Gap of a frustration-free condensate with 3 modes

N bosons with annihilators a, b, c have the Hamiltonian H/N, where H = B₁†B₁ + B₂†B₂ + B₃†B₃ + B₄†B₄ + B₅†B₅ + B₆†B₆ and
B₁ = a² − ab
B₂ = a² − c²
B₃ = ab − ac
B₄ = ab − b²
B₅ = ab − bc
B₆ = ac − c²
Bound the least nonzero level Δ as N → ∞.

All bounds are rounded outwards (lower ones down, upper ones up). The percentage width comes from the printed bounds.

H is a sum of positive terms hᵢⱼ, one for each pair of particles. On monomials in the creation operators it acts by differentiation, and is an integer matrix. Two particles: H = [[4,−1,0,0,0,−2], [−2,4,−1,−2,−1,0], [0,−1,2,0,0,−2], [0,−1,0,2,0,0], [0,−1,0,0,1,0], [−2,0,−1,0,0,4]] on a²,ab,ac,b²,bc,c². So a pair term has norm at most 6.902.

Upper bounds. A condensate φ on which every B vanishes has zero energy. Move one boson to an eigenvector of the weighted sum of ∇B∇Bᵀ/|φ|². That state is an eigenstate of H/N up to an error of order 1/√N, so each nonzero eigenvalue x is at least Δ. For example, by amplitudes a:b:c,
1:1:1 has [[8,−2,−6], [−2,3,−1], [−6,−1,7]]/3, x(3x² − 18x + 20) = 0, so Δ ≤ (9 − √21)/3 ≤ 1.47248.

Lower bounds. H² sums products of pair terms that coincide (≥ 0), share one particle (T) or are disjoint (R ≥ 0). If T + tR ≥ κH for n particles and some fixed t, averaging over the n-subsets of N particles gives T + tR(n − 3)/(N − 3) ≥ κH(N − 2)/(n − 2). For large N the left side is at most H², so Δ ≥ κ/(n − 2). For n = 3, κ is the least generalized eigenvalue away from the zero mode. On the class of connected states on which H acts:
a³,a²b,a²c,ab²,abc,ac²,b³,b²c,bc²,c³: H = [[12,−2,0,0,0,−2,0,0,0,0], [−6,12,−2,−4,−1,0,0,0,−2,0], [0,−2,8,0,−1,−2,0,0,0,−6], [0,−4,0,10,−1,0,−6,−2,0,0], [0,−2,−2,−2,7,−2,0,−2,−4,0], [−6,0,−2,0,−1,8,0,0,0,−6], [0,0,0,−2,0,0,6,0,0,0], [0,0,0,−2,−1,0,0,4,0,0], [0,−2,0,0,−2,0,0,0,6,0], [0,0,−2,0,0,−2,0,0,0,12]], T = [[102,−32,2,6,3,−24,0,0,4,12], [−96,116,−26,−58,−7,12,18,8,−16,12], [6,−26,50,8,−4,−12,0,0,6,−60], [18,−58,8,84,−6,2,−60,−16,6,0], [18,−14,−8,−12,36,−14,6,−8,−26,6], [−72,12,−12,2,−7,58,0,0,2,−72], [0,6,0,−20,1,0,30,2,0,0], [0,8,0,−16,−4,0,6,12,2,0], [12,−16,6,6,−13,2,0,2,22,0], [12,4,−20,0,1,−24,0,0,0,102]], κ = 0.9729
So Δ ≥ 0.972.

Lower bounds on Δ as n grows. Knabe's version uses only the n-particle gap ε and the pair term's norm, and the other columns are κ/(n − 2):
n | largest matrix | gap ε of H ≥ | Knabe (ε − 6.902)/(n − 2) | t = 0 | t = 1 | t = 100 | seconds
3 | 10 | 2.767 | none | 0.972 | 0.972 | 0.972 | 0.02
4 | 15 | 4.28 | none | 1.20 | 1.28 | 1.4638 | 0.02
5 | 21 | 5.765 | none | 1.26 | 1.34 | 1.4682 | 0.02
7 | 36 | 8.719 | 0.3634 | 1.33 | 1.394 | 1.4703 | 0.03
10 | 66 | 13.14 | 0.779 | 1.375 | 1.422 | 1.4712 | 0.04
15 | 136 | 20.5 | 1.046 | 1.408 | 1.441 | 1.47177 | 0.1
25 | 351 | 35.23 | 1.23 | 1.434 | 1.454 | 1.47207 | 0.7

So 1.47207 ≤ Δ ≤ 1.47248, a width of 0.028% of the upper bound. A worst state (uncertified) at n = 25, t = 100 has mean composition 32:35:33%, against 33:33:33% (100% in all before rounding) for the best condensate above.